Lower bounds from smaller clusters, for α μ⁺ π⁻ μ⁻

Four point charges move in continuous three-dimensional space, with H = Σ pᵢ²/2mᵢ + Σᵢ<ⱼ qᵢqⱼ/rᵢⱼ and ħ = 1. Particles 1 to 4 are α, π⁻, μ⁺, μ⁻, with charges +2, −1, +1, −1 and masses 35.28, 1.321, 1, 1 in muon masses, so that energies are in muonic hartree. Only Coulomb forces act, and nothing decays. E is the bottom of the spectrum, at zero total momentum. Labels such as 12 name groups of particles. Bound E by splitting H.

Bounds are rounded outwards (lower ones down, upper ones up). Gaps, and percentages of them, come from the printed numbers.

If H is split into pieces, E is at least the sum of their ground energies. An attraction −g/r with kinetic energy νk²/2, where the momentum k is conjugate to the separation, has the ground energy −g²/(2ν). An isolated pair has ν = 1/mᵢ + 1/mⱼ:
attracting pairs | g | ν | energy alone
12 | 2 | 1/35.28 + 1/1.321 | −2.547
14 | 2 | 1/35.28 + 1 | −1.945
23 | 1 | 1/1.321 + 1 | −0.2846
34 | 1 | 2 | −0.25

Drop the repulsions (13, 24) and divide each particle's kinetic energy equally among its attractions. Rounded down, the pairs get ν₁₂ = 0.3926; ν₁₄ = 0.5141; ν₂₃ = 0.8785; ν₃₄ = 1, so E ≥ −½[4/0.3926 + 4/0.5141 + 1/0.8785 + 1/1] ≥ −10.054. Better, particle 1 gives all to 12; 2 gives all to 12; 3 gives 0.5 to 23 and 0.5 to 34; 4 gives all to 14. Then ν₁₂ = 0.7853; ν₁₄ = 1; ν₂₃ = ν₃₄ = 0.5, and E ≥ −½[4/0.7853 + 4/1 + 2 × 1/0.5] ≥ −6.547.

At zero total momentum p₁ can be eliminated, and any combination Σcₙpₙ with cⱼ − cᵢ = 1 (and c₁ = 0) is conjugate to the separation of i and j. A semidefinite program picks
k₁₂ = p₂ + 0.17p₃ + 0.031p₄, ν₁₂ = 0.756
k₁₄ = 0.019p₂ + 0.164p₃ + p₄, ν₁₄ = 0.961
k₂₃ = −0.184p₂ + 0.816p₃ + 0.052p₄, ν₂₃ = 0.803
k₃₄ = −0.028p₂ − 0.727p₃ + 0.273p₄, ν₃₄ = 0.84
To three decimals, Σνk² is 0.784p₂² + 1.026p₃² + 1.027p₄² + 0.056p₂·p₃ + 0.055p₂·p₄ + 0.058p₃·p₄, and twice the kinetic energy is 0.785p₂² + 1.028p₃² + 1.028p₄² + 0.057p₂·p₃ + 0.057p₂·p₄ + 0.057p₃·p₄. Unrounded, the latter minus the former is positive semidefinite. So E ≥ −½[4/0.756 + 4/0.961 + 1/0.803 + 1/0.84] ≥ −5.945.

A triple can also keep part of a repulsion. Each takes a positive part of the kinetic form, which fixes its three ν (rounded here, with their shares of the isolated values; the rest of each is spent in triples that lack that pair). Its energy is at least inf (hφ)/φ for its Hamiltonian h and any φ > 0 (Barta). Here log φ is a polynomial of 255 terms in compactified distances, and Bernstein expansions verify the infimum. With optimized shares:
124: potential −1.56/r₁₂ − 1.56/r₁₄ + 1/r₂₄, with ν₁₂ = 0.5983 (76%), ν₁₄ = 0.7448 (72%), ν₂₄ = 1.2366 (70%). Its pair 12 alone would have −2.034, and the triple is above −2.4545.
123: potential −0.44/r₁₂ − 1/r₂₃ + 1/r₁₃, with ν₁₂ = 0.1867 (24%), ν₂₃ = 0.9644 (55%), ν₁₃ = 0.3024 (29%). Its pair 12 alone would have −0.5185, and the triple is above −0.5283.
134: potential −0.44/r₁₄ − 1/r₃₄ + 1/r₁₃, with ν₁₄ = 0.2822 (27%), ν₃₄ = 1.4577 (73%), ν₁₃ = 0.4571 (44%). Its pair 14 alone would have −0.3430, and the triple is above −0.3485.
No attraction goes to 234. So E ≥ −2.4545 − 0.5283 − 0.3485 ≥ −3.332.

From above, 200 correlated Gaussians give E ≤ −3.291, in ball arithmetic. Relative to that energy:
pieces | E ≥ | gap | seconds
pairs, equal shares | −10.054 | 205% | –
pairs, tuned shares | −6.547 | 99% | –
pairs, mixed momenta | −5.945 | 81% | 0.06
triples | −3.332 | 1.2% | 81
Thus −3.332 ≤ E ≤ −3.291, from the row for triples. Triples close 98% of the gap that pairs leave.

The rest is uncertified. The triples' own trial energies add up to −3.308, so up to about 59% of their gap comes from bounding them, and the rest from the splitting. With the repulsions dropped, the best triples would give about −5.83. In the Gaussian state the repulsion is 0.0119 (13) and 1.02 (24), or 39% of the pairs' gap of 2.654. Each triple's mean in that state exceeds its bound. The last column is the loss, relative to |E|, of the best splitting without that triple and its copies.
triple | mean | excess, over all copies | loss without it
124 | −2.4426 | 0.0119 | 36%
123 | −0.5137 | 0.0146 | 14%
134 | −0.3353 | 0.0132 | 12%

The relaxations' optimal ⟨1/r⟩, beside the Gaussian state's:
pairs | coupling | pairs' optimum | triples' optimum | Gaussians
12 | −2 | 2.65 | 2.3 | 2.31
13 | +2 | dropped | not resolved | 0.00596
14 | −2 | 2.08 | 1.5 | 1.49
23 | −1 | 1.25 | 0.014 | 0.00596
24 | +1 | dropped | 0.97 | 1.02
34 | −1 | 1.19 | 0.023 | 0.00596